Lattice gas on a chain with the infinite-range repulsion 256(3/4)ʳ, altered at short range

Each site of an infinite chain holds at most one classical particle, and every pair at distance r costs V(r) = 256(3/4)ʳ, except that V(3) = 61. Bound the least energy per site, E₀, over all configurations of density θ = 2/7, 1/3, 4/11 or 5/7.

Bounds, including those on the terms of a sum, are rounded outwards (lower ones down, upper ones up). Gaps come from the printed bounds.

Number the particles along the chain. The distance from one to its k-th successor is an integer with mean k/θ. If a potential U is convex, Jensen's inequality says that it costs least when that distance takes only the two nearest integers. Summing over k gives Hubbard's lower bound.

Here V = 192, 144, 61, 81, 243/4, 729/16, … is not convex, as its second difference is −35 at r = 2 and −161/4 at r = 4. The greatest convex U below V differs from it in U(2) = 253/2, U(4) = 13805/256, U(5) = 5997/128, U(6) = 10183/256 and U(7) = 2093/64.

Another bound treats distances below R exactly, by a linear program over the frequencies of R-site windows. The positive tail can be dropped, or kept as a convex potential by extending it linearly inwards. For R = 4 the extension is 567/4, 243/2 and 405/4 at r = 1, 2 and 3, which leaves 201/4, 45/2 and −161/4 for the windows. Hubbard's bound on the convex part is then added to theirs.

At θ = 2/7, k = 1 to 2 cost at least (U(3) + U(4))/2 ≥ 57.462 and U(7) ≥ 32.703 per particle. Each further 2 in k adds 7 to the distances, and all those terms add at least 19.821. The sum, times θ, gives E₀ ≥ 31.424. The most even pattern, 1001000 repeated, has E ≤ 35.713. Domains that repeat 100100100100100000 on 18/35 and 10010010010010000 on 17/35 of the chain do better, with E ≤ 33.321. So Hubbard's bound leaves a gap of 5.7% of that energy. The table gives the lower bounds from windows, with their gaps.

R | tail dropped | tail kept
4 | 8.714 (74%) | 29.962 (10%)
6 | 14.523 (56%) | 31.228 (6.3%)
8 | 23.919 (28%) | 32.812 (1.5%)
10 | 28.353 (15%) | 33.037 (0.85%)

So 33.037 ≤ E₀ ≤ 33.321.

At θ = 1/3, k = 1 costs at least U(3) = 61 per particle. Each further step in k adds 3 to the distances, and all those terms add at least 73.025. The sum, times θ, gives E₀ ≥ 44.675. The most even pattern, 100 repeated, has E ≤ 46.604. No period of up to 18 sites does better. So Hubbard's bound leaves a gap of 4.1%.

R | tail dropped | tail kept
4 | 20.333 (56%) | 46.603 (0.0021%)
6 | 20.333 (56%) | 46.603 (0.0021%)
8 | 35.520 (24%) | 46.603 (0.0021%)
10 | 41.928 (10%) | 46.603 (0.0021%)

So 46.603 ≤ E₀ ≤ 46.604, which meet to within rounding.

At θ = 4/11, k = 1 to 4 cost at least (U(2) + 3U(3))/4 = 77.375, (U(5) + U(6))/2 ≥ 43.3144, (3U(8) + U(9))/4 ≥ 24.0270 and U(11) ≥ 10.8121 per particle. Each further 4 in k adds 11 to the distances, and all those terms add at least 9.0398. The sum, times θ, gives E₀ ≥ 59.843. The most even pattern, 10100100100 repeated, has E ≤ 65.013. Domains that repeat 100 on 5/11 and 110010010010010010 on 6/11 of the chain do better, with E ≤ 64.260. So Hubbard's bound leaves a gap of 6.9%.

R | tail dropped | tail kept
4 | 28.136 (56%) | 61.512 (4.3%)
6 | 34.810 (46%) | 62.625 (2.5%)
8 | 49.056 (24%) | 63.533 (1.1%)
10 | 56.954 (11%) | 63.769 (0.76%)

So 63.769 ≤ E₀ ≤ 64.260.

At θ = 5/7, k = 1 to 5 cost at least (3U(1) + 2U(2))/5 = 165.8, (U(2) + 4U(3))/5 = 74.1, (4U(4) + U(5))/5 ≥ 52.510, (2U(5) + 3U(6))/5 ≥ 42.607 and U(7) ≥ 32.703 per particle. Each further 5 in k adds 7 to the distances, and all those terms add at least 69.437. The sum, times θ, gives E₀ ≥ 312.25. The most even pattern, 1110110 repeated, has E ≤ 344.72. Domains that repeat 11110110110110110 on 17/35 and 111110110110110110 on 18/35 of the chain do better, with E ≤ 342.33. So Hubbard's bound leaves a gap of 8.8%.

R | tail dropped | tail kept
4 | 178.85 (48%) | 338.96 (0.98%)
6 | 245.41 (28%) | 340.22 (0.62%)
8 | 288.98 (16%) | 341.81 (0.15%)
10 | 312.63 (8.7%) | 342.03 (0.088%)

So 342.03 ≤ E₀ ≤ 342.33.

The linear programs took 0.6 s.